Thermal correlation of the spin-½ XY model in a field on the quartz net with two types of bond at T = 5

The infinite quartz net has sites A, B and C in each cell (x,y,z). With a bare letter meaning cell 0, the bonds of type 1 are the translates of A–B(−1,0,0), A–C(−1,0,−1) and B–C; those of type 2 are the translates of A–B, A–C(0,−1,−1) and B–C(0,−1,0). Each site has Pauli matrices X, Y, Z, and H is the sum of XᵢXⱼ + YᵢYⱼ over bonds of type 1, −(1/2) XᵢXⱼ − (1/2) YᵢYⱼ over bonds of type 2 and −3 Zᵢ over sites. Bound ⟨X₁X₂⟩, where spin 1 is on A and spin 2 is on B(−1,0,0), in any equilibrium state at temperature T = 5 that has all of H's symmetries.

Bounds are rounded outwards (lower ones down, upper ones up), unless marked "about". Gaps come from the printed numbers.

In equilibrium no local operator a can lower the free energy, which gives the energy–entropy balance ⟨a†[H,a]⟩/T ≥ ⟨a†a⟩ ln(⟨a†a⟩/⟨aa†⟩). The right side is convex, and so at least its tangent (1 + t)⟨a†a⟩ − c⟨aa†⟩ whenever c ≥ eᵗ.

Number the nearby sites 3 = C(−1,0,−1), 4 = B, 5 = C(0,−1,−1), 6 = C(−1,0,0), 7 = A(−1,0,0), 8 = C(−1,−1,0). Then [H, X₁] = −2iZ₁Y₂ − 2iZ₁Y₃ + iZ₁Y₄ + iZ₁Y₅ − 6iY₁ and [H, Z₁] = −2iY₁X₂ + 2iX₁Y₂ − 2iY₁X₃ + 2iX₁Y₃ + iY₁X₄ − iX₁Y₄ + iY₁X₅ − iX₁Y₅, and so on. Symmetry, with complex conjugation, reduces the averages needed below to m₁ = ⟨X₁X₂⟩, m₂ = ⟨Z₁Z₂⟩, m₃ = ⟨X₁X₄⟩, m₄ = ⟨X₂X₃⟩, m₅ = ⟨X₂X₄⟩ and m₆ = ⟨X₂X₅⟩. Each inequality is scaled to whole numbers.

For a lower bound:
a = X₂ − X₁Z₂ − iY₁ + iZ₁Y₂ has ⟨a†a⟩ = 4 − 4m₂, ⟨aa†⟩ = 4 + 4m₂ and ⟨a†[H,a]⟩ = 16m₁ + 16m₃, and with t = 1/4, c = 9/7 gives 5 + 112m₁ + 355m₂ + 112m₃ ≥ 0.
a = Z₂ − iX₁Y₂ + iY₁X₂ − Z₁ has ⟨a†a⟩ = 4 − 8m₁ − 4m₂, ⟨aa†⟩ = 4 + 8m₁ − 4m₂ and ⟨a†[H,a]⟩ = 16 − 48m₁ − 16m₂ + 16m₃ + 16m₄ − 8m₅ − 8m₆, and with t = 2, c = 15/2 gives 53 + 186m₁ − 53m₂ + 8m₃ + 8m₄ − 4m₅ − 4m₆ ≥ 0.
Added with weights 1, 7, these make 376 + 1414m₁ − 16m₂ + 168m₃ + 56m₄ − 28m₅ − 28m₆ ≥ 0. As no m exceeds 1 in size, m₁ ≥ −48/101, about −0.475.

For an upper bound:
a = X₁X₂ + Y₁Y₂ + Z₁Z₂ has ⟨a†a⟩ = 3 − 4m₁ − 2m₂, ⟨aa†⟩ = 3 − 4m₁ − 2m₂ and ⟨a†[H,a]⟩ = −16m₁ + 16m₃ + 16m₄ − 8m₅ − 8m₆, and with t = 0, c = 1 gives −2m₁ + 2m₃ + 2m₄ − m₅ − m₆ ≥ 0.
a = Z₂ + iX₁Y₂ − iY₁X₂ − Z₁ has ⟨a†a⟩ = 4 + 8m₁ − 4m₂, ⟨aa†⟩ = 4 − 8m₁ − 4m₂ and ⟨a†[H,a]⟩ = −16 − 48m₁ + 16m₂ + 16m₃ − 16m₄ + 8m₅ + 8m₆, and with t = 1/2, c = 5/3 gives −19 − 262m₁ + 19m₂ + 24m₃ − 24m₄ + 12m₅ + 12m₆ ≥ 0.
Added with weights 11, 1, these make −19 − 284m₁ + 19m₂ + 46m₃ − 2m₄ + m₅ + m₆ ≥ 0. As no m exceeds 1 in size, m₁ ≤ 25/142, about 0.176.

Imposing this for every a on k connected sites, at 12 equally spaced t up to ±1.375, with stationarity and positive density matrices on k + 1 sites, is a semidefinite program. Gaps are relative to the size of the last interval's midpoint, −0.157.
k | shapes of k sites | unknown averages | m₁ ≥ | m₁ ≤ | gap | time
1 | 1 | 5 | −1.000 | 0.234 | 786% | 0.09 s
2 | 2 | 27 | −0.283 | −0.060 | 142% | 0.3 s
3 | 4 | 269 | −0.220 | −0.094 | 80% | 10 s

At k = 3, the range is [−0.708, 0.708] without the balance inequalities, [−0.349, −0.052] with only the negative t, [−0.229, −0.076] with only the positive t, and [−0.227, −0.088] with four t up to ±1.125. Leaving out stationarity changes neither end by as much as 0.001. At other temperatures, with the t spaced to suit, it is [−0.054, −0.044] at T = 20, [−0.111, −0.074] at T = 10, [−0.309, −0.074] at T = 5/2 and [−0.264, −0.030] at T = 5/4.